Exactly solvable pieces for the SU(3) Heisenberg model on a modulated checkerboard lattice, J = (1, 1/2, 3/4)

SU(3) spins, each with three colours, sit on an infinite checkerboard lattice with a periodic pattern of couplings. Its 2D cell has two sites (A1, A2), and A2(−1,−1) is A2 shifted by (−1,−1) cells. Each cell's six bonds form three symmetry classes:
class 1, J₁ = 1: A1–A2, A1–A2(−1,−1) (making chains)
class 2, J₂ = 1/2: A1–A1(0,1), A2–A2(1,0) (making chains)
class 3, J₃ = 3/4: A1–A2(−1,0), A1–A2(0,−1) (making chains)
H = Σ J Pᵢⱼ counts each bond once, and Pᵢⱼ swaps two sites' colours. Bound the ground-state energy per site, e.

Let pₖ be the mean of ⟨P⟩ over class k. The classes have 1, 1 and 1 bonds per site, so e = p₁ + (1/2)p₂ + (3/4)p₃. An operator inequality on a small piece, averaged over its symmetry copies, constrains p₁, p₂ and p₃ in any state. Minimizing e under such constraints gives a lower bound. A piece's sites are numbered as listed. The sum C of all swaps within a set equals Σ (column − row) over the boxes of its Young diagram, which has at most three rows, and subsets' diagrams combine by the Littlewood–Richardson rule. Diagrams are given by row lengths, in the order of the C terms.

Single bonds allow −1 ≤ p₁, p₂, p₃ ≤ 1, so e ≥ −9/4, with the optimum p = (−1, −1, −1).

Stars.
(a) On the four-arm star {A1, A2, A1(0,1), A1(0,−1), A2(−1,−1)}, P₁₂+P₁₃+P₁₄+P₁₅ = C(1…5) − C(2…5) has minimum −2, at [2,2,1] [2,2] (C = −2, 0) and [3,1,1] [3,1] (C = 0, 2), and next −1, at [4,1] [4] (C = 5, 6). Its bonds 1–2, 1–5 (class 1) and 1–3, 1–4 (class 2) give 2p₁ + 2p₂ ≥ −2, which the last optimum's −4 violates.
(b) The four-arm star {A1, A2, A2(−1,0), A2(0,−1), A2(−1,−1)} has the levels of (a). Its bonds 1–2, 1–5 (class 1) and 1–3, 1–4 (class 3) give 2p₁ + 2p₃ ≥ −2, which the last optimum's −4 violates.
(c) On the six-arm star {A1, A2, A1(0,1), A1(0,−1), A2(−1,0), A2(0,−1), A2(−1,−1)}, P₁₂+P₁₃+P₁₄+P₁₅+P₁₆+P₁₇ = C(1…7) − C(2…7) has minimum −2, at [3,3,1] [3,3] (C = 1, 3), [4,2,1] [4,2] (C = 3, 5) and [5,1,1] [5,1] (C = 7, 9), and next −1. Its bonds 1–2, 1–7 (class 1), 1–3, 1–4 (class 2) and 1–5, 1–6 (class 3) give 2p₁ + 2p₂ + 2p₃ ≥ −2, which the last optimum's −6 violates.
By (a), (b) and (c), e = (1/8)(2p₁ + 2p₂) + (1/4)(2p₁ + 2p₃) + (1/8)(2p₁ + 2p₂ + 2p₃) ≥ −1/4 − 1/2 − 1/4 = −1, now at p = (−1, 0, 0).

Simplices gain nothing, as p = (−1, 0, 0) still satisfies the one inequality kept for these pieces: 2p₁ + 2p₂ + 2p₃ ≥ −2, from equal weights on the tetrahedron {A1, A2, A1(0,1), A2(−1,0)}.

Complete multipartite pieces gain nothing, as p = (−1, 0, 0) still satisfies all 3 inequalities kept for these pieces, which aren't listed here.

Pieces with weighted inner bonds.
(d) On the 5-site piece {A1, A2(−1,−1), A2, A1(0,1), A2(−1,0)}, 3(P₁₂+P₁₃+P₁₄+P₁₅) + 2(P₃₄+P₃₅+P₄₅) = 3C(1…5) − 3C(2…5) + 2C(3…5) has minimum −6, at [2,2,1] [2,1,1] [1³] (C = −2, −2, −3), [2,2,1] [2,2] [2,1] (C = −2, 0, 0) and [3,1,1] [3,1] [2,1] (C = 0, 2, 0), and next 0. Its bonds 1–2, 1–3, 4–5 (class 1), 1–4, 3–5 (class 2) and 1–5, 3–4 (class 3), counted with their weights, give 8p₁ + 5p₂ + 5p₃ ≥ −6, which the last optimum's −8 violates.
(e) On the 7-site piece {A1, A2, A1(0,1), A2(−1,0), A1(0,−1), A2(0,−1), A2(−1,−1)}, 3(P₁₂+P₁₃+P₁₄+P₁₅+P₁₆+P₁₇) + P₂₃+P₂₄+P₃₄+P₅₆+P₅₇+P₆₇ = 3C(1…7) − 3C(2…7) + C(5…7) + C(2…4) has minimum −6, at [3,2,2] [3,2,1] [2,1] [1³] (C = −1, 0, 0, −3), [3,3,1] [3,3] [2,1] [2,1] (C = 1, 3, 0, 0) and [4,2,1] [4,2] [2,1] [2,1] (C = 3, 5, 0, 0), up to swapping like groups of sites, and next −3. Its four class-1, four class-2 and four class-3 bonds, counted with their weights, give 8p₁ + 8p₂ + 8p₃ ≥ −6, which the last optimum's −8 violates.
By (b), (d) and (e), e = (1/8)(2p₁ + 2p₃) + (1/12)(8p₁ + 5p₂ + 5p₃) + (1/96)(8p₁ + 8p₂ + 8p₃) ≥ −1/4 − 1/2 − 1/16 = −13/16, now at p = (−3/4, 1/4, −1/4).

Trial states give upper bounds.
A group of n sites, antisymmetrized in n colours, has P = −1 inside. Between groups of n and m sites with s colours in common, ⟨P⟩ = s/(nm).
Colour {A1, A2} with 1,2, {A1(0,1), A2(0,1)} with 1,3 and {A1(0,2), A2(0,2)} with 2,3, and repeat by (1,2) and (1,−1). Then p₁ = (3 × (−1) + 3 × 1/4)/6 = −3/8, p₂ = 1/4 and p₃ = 1/4, so e ≤ −1/16 = −0.0625.
Colour {A1, A1(0,−1), A2(0,−1)} with 1,2,3 and {A2, A1(1,0), A2(1,0)} with 1,2,3, and repeat by (1,2) and (1,−1). Then p₁ = (2 × (−1) + 4 × 1/3)/6 = −1/9, p₂ = (2 × (−1) + 4 × 1/3)/6 = −1/9 and p₃ = (2 × (−1) + 4 × 1/3)/6 = −1/9, so e ≤ −1/4 = −0.25.
Random colours have e = 3/4, and the second state gains 1 on that.

Each row keeps the pieces above it, except in the last column. Gaps run from the exact fractions above to the −1/4 of the second state, relative to that gain.
pieces added | inequalities kept for these pieces (the strongest for each left side) | e ≥ | gap | e ≥ from these and single bonds
single bonds | 6 | −2.2500 | 200% | −2.2500
stars | 16 | −1.0000 | 75% | −1.0000
simplices | 1 | −1.0000 | 75% | −1.2500
complete multipartite pieces | 3 | −1.0000 | 75% | −1.1250
pieces with weighted inner bonds | 35 | −0.8125 | 56% | −0.8750
The last column also rests on:
  2p₂ + 2p₃ ≥ −2, from equal weights on the square {A1, A2, A1(0,1), A2(−1,0)} (opposite corners first)
  2p₁ + 2p₃ ≥ −2, from equal weights on the square {A1, A1(1,0), A2, A2(0,−1)} (opposite corners first)
  2p₁ + 2p₂ ≥ −2, from equal weights on the square {A1, A2(−1,0), A2, A1(0,1)} (opposite corners first)
  2p₁ − p₂ + 2p₃ ≥ −3, from weights 2 (1–2, 1–3) and −1 (2–3) on the triangle {A1, A2, A2(−1,0)}
  for simplices, e = (1/2)p₁ + (1/4)p₃ + (1/4)(2p₁ + 2p₂ + 2p₃) ≥ −1/2 − 1/4 − 1/2 = −5/4
  for complete multipartite pieces, e = (1/16)(2p₂ + 2p₃) + (5/16)(2p₁ + 2p₃) + (3/16)(2p₁ + 2p₂) ≥ −1/8 − 5/8 − 3/8 = −9/8
  for pieces with weighted inner bonds, e = (1/12)(2p₁ − p₂ + 2p₃) + (1/12)(8p₁ + 5p₂ + 5p₃) + (1/48)(8p₁ + 8p₂ + 8p₃) ≥ −1/4 − 1/2 − 1/8 = −7/8
Of the inequalities kept in all rows together, 45 aren't printed above, as no bound in the table needs them.

So −0.8125 ≤ e ≤ −0.2500. The second state leaves slack 14/9 in (b), 4 in (d) and 10/3 in (e). Multiplied by 1/8, 1/12 and 1/96, that is 35%, 59% and 6% of the gap of 9/16. With e ≤ −1/4, single bonds and the lettered inequalities force p₁ ≤ 0.750.

Varying J₂ alone also uses:
  5p₁ + 8p₂ + 5p₃ ≥ −6, from weights 3 (1–2, 1–3, 1–4, 1–5) and 2 (3–4, 3–5, 4–5) on the 5-site piece {A1, A1(0,−1), A2, A1(0,1), A2(−1,0)}
The bound is then a broken line:
J₂ | optimal p | e ≥
0 to 5/12 | (−1, 2/5, 0) | −1 + (2/5)J₂
5/12 to 3/4 | (−3/4, 1/4, −1/4) | −15/16 + (1/4)J₂
3/4 to 1 | (−3/4, −1/4, 1/4) | −9/16 − (1/4)J₂
1 to 29/20 | (−1/4, −3/4, 1/4) | −1/16 − (3/4)J₂
29/20 to 2 | (0, −1, 2/5) | 3/10 − J₂